A static Holstein distortion of the extended Hubbard model on the diamond chain at n = 1

Spin-½ electrons move on an infinite one-dimensional lattice with sites A, B, C, D, E and F in each cell. Each cell's bonds, with the far end's cell offset in brackets, are A–B, A–C, B–D, C–D, D–E, D–F, E–A(1), F–A(1). Coordination numbers are 4 for A and D, and 2 for B, C, E and F.

  H = Σ_bonds [−t T_ij + V q_i q_j] + Σ_sites (U/2) q_i²,

with T_ij = Σ_σ (c†_iσ c_jσ + h.c.) and q_i = n_i − 1. Here t = 1, V = −0.5 and U = 6. There is n = 1 electron per site, and e is the ground-state energy per site. A static distortion adds u n_i to H on B and C, and subtracts it on E and F, at an elastic cost Ku² per site, with |u| ≤ 4. For which K does the minimum of Φ = e(u) + Ku² provably lie at u ≠ 0, and where?

Bounds on e, Φ and |u| are rounded outwards (lower ones down, upper ones up), and the limits on K down. Gaps come from the printed numbers.

Lower bounds come from Anderson's argument. In a symmetry-averaged state equivalent terms have equal means, so one cell of H − μ Σ q_i has the same mean as any cluster operator h with the same total coefficient for each type of term. That mean is at least the lowest level of h over all particle numbers. The equivalent sites are A ~ D and B ~ C ~ E ~ F. At u ≠ 0 only the symmetries that keep the distortion count, so some types split. The coefficients are optimized on the sites B0 C0 D0 E0, and then on A0 B0 C0 D0 E0 F0 A1 B1, there with T_ij and S_i·S_j allowed on further pairs (S_i the spin at i), in 13 s a point. Sites are named by position, so B1 is site B of cell 1. Upper bounds are from matrix-product states of bond dimension up to 56. The gap between the two is given relative to the energy 0.4435 that the undistorted trial state gains over uncorrelated sites, filled at random so as to minimize just the on-site terms. These have energy 0.

At u = 0, with sites numbered from 1 as listed, the coefficients on four sites round to
  h = −8(T_13 + T_23 + T_34)/3 + 6 q_3² + 12(q_1² + q_2² + q_4²)/3 − 4(q_1 q_3 + q_2 q_3 + q_3 q_4)/3.
With 0, 1, 2, … electrons the lowest levels are about 14.00, 7.04, 1.21, −1.75, −4.279, −1.75, 1.21, 7.04, 14.00. The proved minimum gives e ≥ −4.2788/6 ≥ −0.7132.

At u = 2, the coefficients on four sites, at μ = −0.66, round to
  h = −4(T_13 + T_23)/2 − 4 T_34 + 6 q_3² + 6(q_1² + q_2²)/2 + 6 q_4² − 2(q_1 q_3 + q_2 q_3)/2 − 2 q_3 q_4 + 5.32(q_1 + q_2)/2 − 2.68 q_4 + 1.32 q_3.
The levels are about 10.04, 1.18, −4.46, −4.926, −4.925, −1.74, 3.03, 9.91, 17.96. The proved minimum gives e ≥ −4.9262/6 ≥ −0.8211. A separate certificate, not shown, has less rounded coefficients, and its own minimum over all particle numbers gives −0.8209.

The table's other lower bounds, including all those on 8 sites, come from separate certificates that are not shown. Unless stated otherwise, what follows uses the better lower bound in each row.
u | lower bound, 4 sites | lower bound, 8 sites | upper bound | gap
0 | −0.7132 | −0.4576 | −0.4435 | 3.2%
0.25 | −0.7751 | −0.4599 | – | –
0.5 | −0.7764 | −0.4618 | −0.4458 | 3.6%
1 | −0.7817 | −0.4698 | −0.4528 | 3.8%
1.5 | −0.7951 | −0.4844 | −0.4652 | 4.3%
2 | −0.8209 | −0.5072 | −0.4844 | 5.1%
2.5 | −0.8643 | −0.5626 | −0.5125 | 11%
3 | −0.9648 | −0.7344 | −0.6865 | 11%
4 | −1.3065 | −1.1581 | – | –

The lattice distorts if some trial state has Φ below the lower bound at u = 0:
  u = 0.5: −0.4458 is too high
  u = 1: −0.4528 is too high
  u = 1.5: (−0.4576 + 0.4652)/1.5² proves it for K < 0.003
  u = 2: (−0.4576 + 0.4844)/2² proves it for K < 0.006
  u = 2.5: (−0.4576 + 0.5125)/2.5² proves it for K < 0.008
  u = 3: (−0.4576 + 0.6865)/3² proves it for K < 0.025
So u ≠ 0 for every K < 0.025. The bound from four sites would prove nothing. If the trial energy at u = 0 were exact, the limit would be 0.027.

A symmetry reverses u, and e is concave in u since H is linear in it. So between grid points e lies above the chords of the lower bounds. At K = 0.02 the best trial state has Φ ≤ −0.6865 + 0.02 × 3² ≤ −0.5065.
range of u | slope of the chord | Φ is at least | verdict
0 to 0.25 | −0.0092 | −0.4587 | excluded
0.25 to 0.5 | −0.0076 | −0.4587 | excluded
0.5 to 1 | −0.016 | −0.4568 | excluded
1 to 1.5 | −0.0292 | −0.4498 | excluded
1.5 to 2 | −0.0456 | −0.4394 | excluded
2 to 2.5 | −0.1108 | −0.4376 | excluded
2.5 to 3 | −0.3436 | −0.5544 | possible
3 to 4 | −0.4237 | −0.8381 | possible
Solving for the crossings, and rounding outwards, leaves 2.78 ≤ |u| ≤ 4.

At K = 0.014, u = 3 gives Φ ≤ −0.5605, which leaves 2.81 ≤ |u| ≤ 4. At K = 0.04, u = 0 gives Φ ≤ −0.4435, which leaves |u| ≤ 0.75 or 3.41 ≤ |u| ≤ 4. At K = 0.1, u = 0 gives Φ ≤ −0.4435, which leaves |u| ≤ 0.43.